How much charge puts MgH¹²⁺'s 3dδ level at −7.03125?

An electron in ℝ³ has H = −½Δ − λ(12/r_A + 1/r_B) in atomic units, with A and B fixed 0.8 apart. 3dδ is the lowest level with axial angular momentum 2. We enclose the coupling λ at which its energy is −7.03125.

Bounds are rounded outwards (lower ones down, upper ones up), and the denominator ⟨P·WP⟩ is rounded down. Gaps come from the printed bounds.

Put ξ = (r_A+r_B)/0.8, η = (r_B−r_A)/0.8 and ψ = (x+iy)²e^(−1.5ξ)P(ξ,η), with AB along z. Times 2r_Ar_B, the equation becomes LP = λWP, with W = 10.4ξ + 8.8η ≥ 1.6 and
LP = −(ξ²−1)(P_ξξ − 3P_ξ) − 6ξ(P_ξ − 1.5P) − (1−η²)(P_ηη − 2.25P) + 6ηP_η.
L is symmetric for the weight [(ξ²−1)(1−η²)]²e^(−3ξ), under which ξ and η are independent, with ⟨ξ⟩ = 47/21, ⟨ξ²⟩ = 115/21, ⟨η²⟩ = 1/7, ⟨η⁴⟩ = 1/21, ⟨η⁶⟩ = 5/231, ⟨η⁸⟩ = 5/429 and ⟨η¹⁰⟩ = 1/143.

λ is the lowest eigenvalue of this problem, and Temple's bound needs a floor ρ under the second. The values of 1/λ are the eigenvalues of the attraction relative to −½Δ + 7.03125. For one charge Z they are (4/15)Z times 1/3 (once), 1/4, 1/5, …, from hydrogen's levels at m = 2. By Weyl's inequality, the sum's second is at most A's second plus B's first. So 1/λ₂ ≤ (16/5)(1/4) + (4/15)(1/3), and ρ = 9/8 will do. Adding the two top ones already gives λ ≥ 45/52.

L acts as
L(1) = 2.25 + 9ξ − 2.25η²,
L(η) = 8.25η + 9ξη − 2.25η³,
L(η²) = −2 + 16.25η² + 9ξη² − 2.25η⁴,
L(η³) = −6η + 26.25η³ + 9ξη³ − 2.25η⁵,
so P = 3 + 4η + 3η² + η³ has LP = 0.75 + 27ξ + 27η + 36ξη + 42η² + 27ξη² + 17.25η³ + 9ξη³ − 6.75η⁴ − 2.25η⁵ and WP = 31.2ξ + 26.4η + 41.6ξη + 35.2η² + 31.2ξη² + 26.4η³ + 10.4ξη³ + 8.8η⁴.
Then ⟨P·LP⟩/⟨P·WP⟩ ≈ 341.1857/385.7736, the mean, is between 0.88441 and 0.88442, so λ ≤ 0.88442. The residual f = LP − 0.88WP is
0.75 − 0.456ξ + 3.768η − 0.608ξη + 11.024η² − 0.456ξη² − 5.982η³ − 0.152ξη³ − 14.494η⁴ − 2.25η⁵.
Averaged over η, f² is about 3.846 − 2.037ξ + 0.3394ξ², and its exact coefficients give ⟨f²⟩ ≤ 1.15. The variance is at most ⟨f²/W⟩/⟨P·WP⟩, and W ≥ 1.6 puts that under 1.15/(1.6×385.7736) ≤ 0.00187. Temple's bound, mean − variance/(ρ − mean), is λ ≥ 0.88441 − 0.00187/(9/8 − 0.88442) ≥ 0.8766.

Goerisch's device recovers what W ≥ 1.6 wastes: for any polynomial w, ⟨f²/W⟩ ≤ 2⟨fw⟩ − ⟨Ww²⟩ + ⟨(f−Ww)²⟩/1.6. From 0.719 at w = 0, the best w of degrees (0,1) in ξ and η gives 0.652 (λ ≥ 0.87738), (1,2) gives 0.496 (λ ≥ 0.87906), (1,4) gives 0.0847 (λ ≥ 0.88349), (2,6) gives 0.0629 (λ ≥ 0.88373) and (4,8) gives 0.0579 (λ ≥ 0.88378).

At w = 0, dropping any term but the 3 from 3 + 4η + 3η² + η³ leaves only λ ≤ 0.944 without 4η, [0.377, 0.896] without 3η² and [0.820, 0.886] without η³.

Lehmann's method maximizes Temple's bound over all P of given degrees in ξ and η, still with ρ = 9/8. The small w has the same degrees as P, and the large w, which the gap refers to, one more in ξ and two more in η. Each row raises whichever degree turns out to help more.
degrees | λ ≥ (small w) | λ ≥ (large w) | λ ≤ | gap/λ | time
(0,0) | none | 0.787 | 0.949 | 18% | 3 ms
(0,1) | 0.766 | 0.872 | 0.893 | 2.4% | 5 ms
(0,2) | 0.8679 | 0.8821 | 0.8850 | 0.33% | 8 ms
(0,3) | 0.88133 | 0.88386 | 0.88436 | 0.057% | 10 ms
(1,3) | 0.88361 | 0.88409 | 0.88429 | 0.023% | 30 ms
(1,4) | 0.884078 | 0.884216 | 0.884256 | 0.0045% | 50 ms
(2,4) | 0.884198 | 0.884240 | 0.884253 | 0.0015% | 0.1 s
(2,5) | 0.8842302 | 0.8842464 | 0.8842516 | 0.00059% | 80 ms
(3,5) | 0.8842469 | 0.8842502 | 0.8842514 | 0.00014% | 0.2 s

By scaling, charges 12 and 1 at the distance 0.8λ have the energy (−7.03125)/λ². By the virial theorem, distance times energy falls as they part, so MgH¹²⁺ at 0.8 has 3dδ below (−7.03125)/0.884252 ≤ −7.951.